The vorticity at which a superconducting ring nucleates in a non-uniform field

The linearized Ginzburg–Landau operator H = (−i∇ − A)² acts on the continuum ring 2/3 < r < 1, with ψ = 0 at r = 2/3 and ∂ψ/∂r = −2ψ at r = 1. The field is B = 10 + 4r², in the hole too, so A_φ = 5r + r³. Which angular factor e^(imφ) has the lowest level E, and what is E?

Bounds are rounded outwards (lower ones down, upper ones up). Gaps come from the printed numbers.

The enclosed flux is Φ = 5r² + r⁴ quanta, and sector m has the potential (m − Φ)²/r². Since 196/81 ≤ Φ ≤ 6, any m < 2 or m > 6 has a higher potential everywhere than the nearer of those two, and can't be lowest. Put r = 2/3 + (1/3)x and call the radial function f(x). For f > 0 obeying the boundary conditions, a sector's lowest level lies within the range of Hf/f (Barta). When its numerator and denominator are expanded in x^j(1 − x)^(n − j), with n the larger degree, Hf/f is a weighted mean of the ratios of their coefficients. Numerical solutions suggest separating the sectors at 31.23.

m = 5: Hf = [−(26244 + 26244x + 6561x²)f″ − (13122 + 6561x)f′ + (43681 − 88616x + 16102x² + 25912x³ + 7735x⁴ + 1528x⁵ + 202x⁶ + 16x⁷ + x⁸)f]/(2916 + 2916x + 729x²), with f′(1) = −(2/3)f(1).
  f = x(148 − 37x − 31x² − 58x³ + 57x⁴ − 13x⁵), f′ = 148 − 74x − 93x² − 232x³ + 285x⁴ − 78x⁵,
  Hf/f = (13288228 + 10607217x − 2469736x² − 13881362x³ + 9225670x⁴ − 4345656x⁵ + 300501x⁶ + 766554x⁷ + 8709x⁸ − 25708x⁹ − 9309x¹⁰ − 1772x¹¹ − 151x¹² − 13x¹³)/(431568 + 323676x − 90396x² − 286497x³ − 25515x⁴ + 86022x⁵ + 3645x⁶ − 9477x⁷).
The ratios are 13288228/431568 ≈ 30.79, 183354181/5934060 ≈ 30.90, 1161298652/37456020 ≈ 31.00, 4459461072/143510211 ≈ 31.07, 11569247330/371917575 ≈ 31.11, 21399039495/687696318 ≈ 31.12, 29020398165/932485041 ≈ 31.12, 29203711677/938001384 ≈ 31.13, 21793740282/699441237 ≈ 31.16, 11901828717/381587760 ≈ 31.19, 4618174176/147954195 ≈ 31.21, 1204219062/38585241 ≈ 31.21, 188930556/6062364 ≈ 31.16, 13463172/433026 ≈ 31.09, all below 31.23.

m = 2: Hf = [−(26244 + 26244x + 6561x²)f″ − (13122 + 6561x)f′ + (1156 + 14416x + 49636x² + 29800x³ + 8221x⁴ + 1528x⁵ + 202x⁶ + 16x⁷ + x⁸)f]/(2916 + 2916x + 729x²).
  f = x(28 − 7x − 14x² + 5x³), f′ = 28 − 14x − 42x² + 20x³,
  Hf/f = (2604280 + 1760244x + 262318x² − 233976x³ − 601236x⁴ − 183783x⁵ + 28866x⁶ + 18747x⁷ + 4728x⁸ + 779x⁹ + 66x¹⁰ + 5x¹¹)/(81648 + 61236x − 40824x² − 31347x³ + 4374x⁴ + 3645x⁵).
The ratios are 2604280/81648 ≈ 31.90, 30407324/959364 ≈ 31.70, 161100158/5062176 ≈ 31.82, 511044066/15828777 ≈ 32.29, 1077612084/32576094 ≈ 33.08, 1583919549/46308267 ≈ 34.20, 1653008472/46367316 ≈ 35.65, 1222100460/32673051 ≈ 37.40, 625516992/15861582 ≈ 39.44, 210371904/5045409 ≈ 41.70, 41662350/944784 ≈ 44.10, 3661038/78732 ≈ 46.50, all above 31.23.

m = 3: Hf = [−(26244 + 26244x + 6561x²)f″ − (13122 + 6561x)f′ + (2209 − 19928x + 38458x² + 28504x³ + 8059x⁴ + 1528x⁵ + 202x⁶ + 16x⁷ + x⁸)f]/(2916 + 2916x + 729x²).
  f = x(36 − 9x − 20x² + 8x³), f′ = 36 − 18x − 60x² + 32x³,
  Hf/f = (3701196 + 916083x − 238688x² + 256446x³ − 894996x⁴ − 279939x⁵ + 60372x⁶ + 32670x⁷ + 8076x⁸ + 1287x⁹ + 108x¹⁰ + 8x¹¹)/(104976 + 78732x − 58320x² − 41553x³ + 8748x⁴ + 5832x⁵).
The ratios are 3701196/104976 ≈ 35.26, 41629239/1233468 ≈ 33.75, 212487922/6502680 ≈ 32.68, 650029329/20297547 ≈ 32.03, 1323888444/41666724 ≈ 31.77, 1882915767/59037336 ≈ 31.89, 1904677578/58882788 ≈ 32.35, 1366459227/41312430 ≈ 33.08, 678757320/19965852 ≈ 34.00, 221208489/6324804 ≈ 34.97, 42292206/1180980 ≈ 35.81, 3562623/98415 ≈ 36.20, all above 31.23.

m = 4: Hf = [−(26244 + 26244x + 6561x²)f″ − (13122 + 6561x)f′ + (16384 − 54272x + 27280x² + 27208x³ + 7897x⁴ + 1528x⁵ + 202x⁶ + 16x⁷ + x⁸)f]/(2916 + 2916x + 729x²).
  f = x(212 − 53x − 83x² − 30x³ + 61x⁴ − 17x⁵), f′ = 212 − 106x − 249x² − 120x³ + 305x⁴ − 102x⁵,
  Hf/f = (19324784 + 14801646x − 8794229x² − 11150858x³ + 5312843x⁴ − 2745057x⁵ + 1076853x⁶ + 824880x⁷ − 44061x⁸ − 48482x⁹ − 14217x¹⁰ − 2488x¹¹ − 211x¹² − 17x¹³)/(618192 + 463644x − 242028x² − 368145x³ + 29889x⁴ + 106434x⁵ − 5103x⁶ − 12393x⁷).
The ratios are 19324784/618192 ≈ 31.26, 266023838/8500140 ≈ 31.30, 1676158675/53540676 ≈ 31.31, 6395909483/204372963 ≈ 31.30, 16483704348/527045859 ≈ 31.28, 30290045913/968991174 ≈ 31.26, 40814413191/1305899253 ≈ 31.25, 40811216337/1305539856 ≈ 31.26, 30264164784/967774473 ≈ 31.27, 16427318076/525183264 ≈ 31.28, 6340193919/202737087 ≈ 31.27, 1647381807/52704513 ≈ 31.26, 258477156/8266860 ≈ 31.27, 18541386/590490 ≈ 31.40, all above 31.23.

m = 6: Hf = [−(26244 + 26244x + 6561x²)f″ − (13122 + 6561x)f′ + (84100 − 122960x + 4924x² + 24616x³ + 7573x⁴ + 1528x⁵ + 202x⁶ + 16x⁷ + x⁸)f]/(2916 + 2916x + 729x²).
  f = x(32 − 8x − 3x² − 13x³ + 7x⁴), f′ = 32 − 16x − 9x² − 52x³ + 35x⁴,
  Hf/f = (3583496 + 286986x + 2168343x² − 2744842x³ + 1069641x⁴ − 1010268x⁵ − 314019x⁶ + 68175x⁷ + 32445x⁸ + 8014x⁹ + 1203x¹⁰ + 99x¹¹ + 7x¹²)/(93312 + 69984x − 8748x² − 52488x³ − 19683x⁴ + 10935x⁵ + 5103x⁶).
The ratios are 3583496/93312 ≈ 38.40, 43288938/1189728 ≈ 36.39, 241835925/6919668 ≈ 34.95, 823091938/24237792 ≈ 33.96, 1895124708/56851065 ≈ 33.33, 3101767920/93911967 ≈ 33.03, 3691087191/111837348 ≈ 33.00, 3208157037/96575733 ≈ 33.22, 2013216363/59915052 ≈ 33.60, 884435922/25999785 ≈ 34.02, 255981789/7479540 ≈ 34.22, 43236990/1279395 ≈ 33.79, 3149280/98415 ≈ 32.00, all above 31.23.

So the ground state has m = 5. Polynomials fitted to flatten Hf/f about the numerical energies, checked exactly, for it and for m = 4, which lies about 0.134 higher:
degree | E ≥ | E ≤ | m = 4 level ≥ | ≤ | E's gap/splitting | seconds
3 | 25 | 44 | 22 | 47 | 140 | 0.01
4 | 28 | 40 | 29.3 | 36.2 | 90 | 0.02
6 | 31.129 | 31.171 | 31.272 | 31.295 | 0.31 | 0.03
8 | 31.1458 | 31.1540 | 31.2823 | 31.2848 | 0.061 | 0.03
11 | 31.149847 | 31.149867 | 31.2835468 | 31.2835514 | 1.5e-4 | 0.04
15 | 31.149856979 | 31.149856991 | 31.2835490715 | 31.2835490742 | 9.0e-8 | 0.07

The candidate sectors' lowest levels are about 39.112 (m = 2), 33.929 (m = 3), 31.284 (m = 4), 31.150 (m = 5) and 33.499 (m = 6).

The lowest sector as B is scaled:
factor | m | lower | upper
0.3 | 1 | 30.2861 | 30.2862
0.55 | 3 | 30.6135 | 30.6136
0.85 | 4 | 30.6837 | 30.6838
1 | 5 | 31.1498 | 31.1499
1.1 | 5 | 31.0813 | 31.0814
So E is lower at factor 1.1 than at 1, although the field is stronger.